18 free fermions in a polyomino of 13 squares

A B · ·
C D E F
G H I ·
J K L M

A to M are unit squares. Spinless fermions fill the lowest 18 levels λₙ of the continuum −∇² in their union, which has hard walls. Bound each level and the total energy. How sharp is Yang's inequality?

Bounds are rounded outwards (lower ones down, upper ones up). Gaps and percentages come from the printed bounds.

With area 13, the Li–Yau bound on the sum is 2π×18²/13 ≥ 156.5. Cutting the region into rectangles, and freeing each side that isn't entirely wall, lowers every level. A rectangle's levels are π² times the sum of (half-waves/length)² along x and y:

piece | size | hard on | levels/π²
AB | 2×1 | left, right, top | (1/2)² + (1/2)² = 1/2; 1 + (1/2)² = 5/4; too high: (1/2)² + (3/2)² = 5/2
CDEGHIJKL | 3×3 | left, bottom | (1/6)² + (1/6)² = 1/18; (1/6)² + (1/2)² = 5/18; (1/2)² + (1/6)² = 5/18; (1/2)² + (1/2)² = 1/2; (1/6)² + (5/6)² = 13/18; (5/6)² + (1/6)² = 13/18; (1/2)² + (5/6)² = 17/18; (5/6)² + (1/2)² = 17/18; (1/6)² + (7/6)² = 25/18; (5/6)² + (5/6)² = 25/18; (7/6)² + (1/6)² = 25/18; (1/2)² + (7/6)² = 29/18; (7/6)² + (1/2)² = 29/18; (5/6)² + (7/6)² = 37/18; (7/6)² + (5/6)² = 37/18; too high: (1/6)² + (3/2)² = 41/18
F, M | 1×1 | right, bottom, top | (1/2)² + 1 = 5/4; too high: (3/2)² + 1 = 13/4

Hard partitions raise every level:

piece | size | levels/π²
AB | 2×1 | (1/2)² + 1 = 5/4; 1 + 1 = 2; too high: (3/2)² + 1 = 13/4
CDEGHIJKL | 3×3 | (1/3)² + (1/3)² = 2/9; (1/3)² + (2/3)² = 5/9; (2/3)² + (1/3)² = 5/9; (2/3)² + (2/3)² = 8/9; (1/3)² + 1 = 10/9; 1 + (1/3)² = 10/9; (2/3)² + 1 = 13/9; 1 + (2/3)² = 13/9; (1/3)² + (4/3)² = 17/9; (4/3)² + (1/3)² = 17/9; 1 + 1 = 2; (2/3)² + (4/3)² = 20/9; (4/3)² + (2/3)² = 20/9; 1 + (4/3)² = 25/9; (4/3)² + 1 = 25/9; too high: (1/3)² + (5/3)² = 26/9
F, M | 1×1 | 1 + 1 = 2; too high: 1 + 2² = 5

Crouzeix–Raviart levels μₙ on triangles of diameter at most h give 1/λₙ ≤ 1/μₙ + (0.1893h)² (Liu). This proves λ₂₂ ≥ 27.4, which lets the Lehmann–Goerisch method turn 21 piecewise polynomial Ritz functions into lower bounds. Level by level, there are four lower bounds and two upper ones:

n | ≥ cut | ≥ enclosing 4×4 box | ≥ Liu | ≥ Lehmann | ≤ Ritz | ≤ partitioned
1 | 0.54 | 1.23 | 1.90 | 1.9133 | 1.9134 | 2.20
2 | 2.74 | 3.08 | 4.02 | 4.0478 | 4.0479 | 5.49
3 | 2.74 | 3.08 | 5.17 | 5.2132 | 5.2133 | 5.49
4 | 4.93 | 4.93 | 6.53 | 6.5814 | 6.5815 | 8.78
5 | 4.93 | 6.16 | 8.27 | 8.3595 | 8.3597 | 10.97
6 | 7.12 | 6.16 | 9.74 | 9.8660 | 9.8662 | 10.97
7 | 7.12 | 8.01 | 10.41 | 10.5384 | 10.5386 | 12.34
8 | 9.32 | 8.01 | 11.49 | 11.6332 | 11.6333 | 14.26
9 | 9.32 | 10.48 | 12.60 | 12.7605 | 12.7607 | 14.26
10 | 12.33 | 10.48 | 13.54 | 13.7315 | 13.7316 | 18.65
11 | 12.33 | 11.10 | 14.98 | 15.2053 | 15.2055 | 18.65
12 | 12.33 | 12.33 | 15.98 | 16.2379 | 16.2381 | 19.74
13 | 13.70 | 12.33 | 17.01 | 17.2667 | 17.2672 | 19.74
14 | 13.70 | 15.42 | 18.33 | 18.6148 | 18.6154 | 19.74
15 | 13.70 | 15.42 | 19.35 | 19.7391 | 19.7393 | 19.74
16 | 15.90 | 16.03 | 20.13 | 20.5390 | 20.5402 | 21.94
17 | 15.90 | 16.03 | 20.63 | 21.0308 | 21.0317 | 21.94
18 | 20.28 | 17.88 | 23.78 | 24.2501 | 24.2603 | 27.42

Below, bracketing sums the cut and partitioned columns, and the finer Liu row and the last row sum theirs. The other rows are separate runs. Rows with a polynomial degree use Lehmann–Goerisch and Ritz, on meshes that are plain or graded towards the re-entrant corners. Liu's totals are compared with the last upper bound.

method | size | total ≥ | total ≤ | gap/upper | time
bracketing | 4 and 4 pieces | 178 | 273 | 35% | –
Liu, h = 0.50 | 294 edges | 191.2 | – | 20% | 70 ms
Liu, h = 0.13 | 4920 edges | 233.8 | – | 1.6% | 0.9 s
degree 2 | 87 functions | no bound, as Ritz value 21 is 30.74 | 259.5 | – | 9 ms
degree 3 | 208 functions | 227 | 240 | 5.4% | 30 ms
degree 3, graded | 514 functions | 232.7 | 238.6 | 2.5% | 70 ms
degree 5, graded | 2346 functions | 237.528 | 237.544 | 0.0067% | 0.3 s

In the plane, Yang's second inequality limits each level to three times the mean of those before it. For n = 2 to 18, the Ritz values make that at most 5.75, 8.95, 11.2, 13.4, 15.7, 18.0, 20.0, 21.9, 23.7, 25.4, 27.3, 29.1, 30.8, 32.6, 34.4, 36.1, 37.7. It comes closest at n = 2, where Lehmann's bound is 70% of the limit.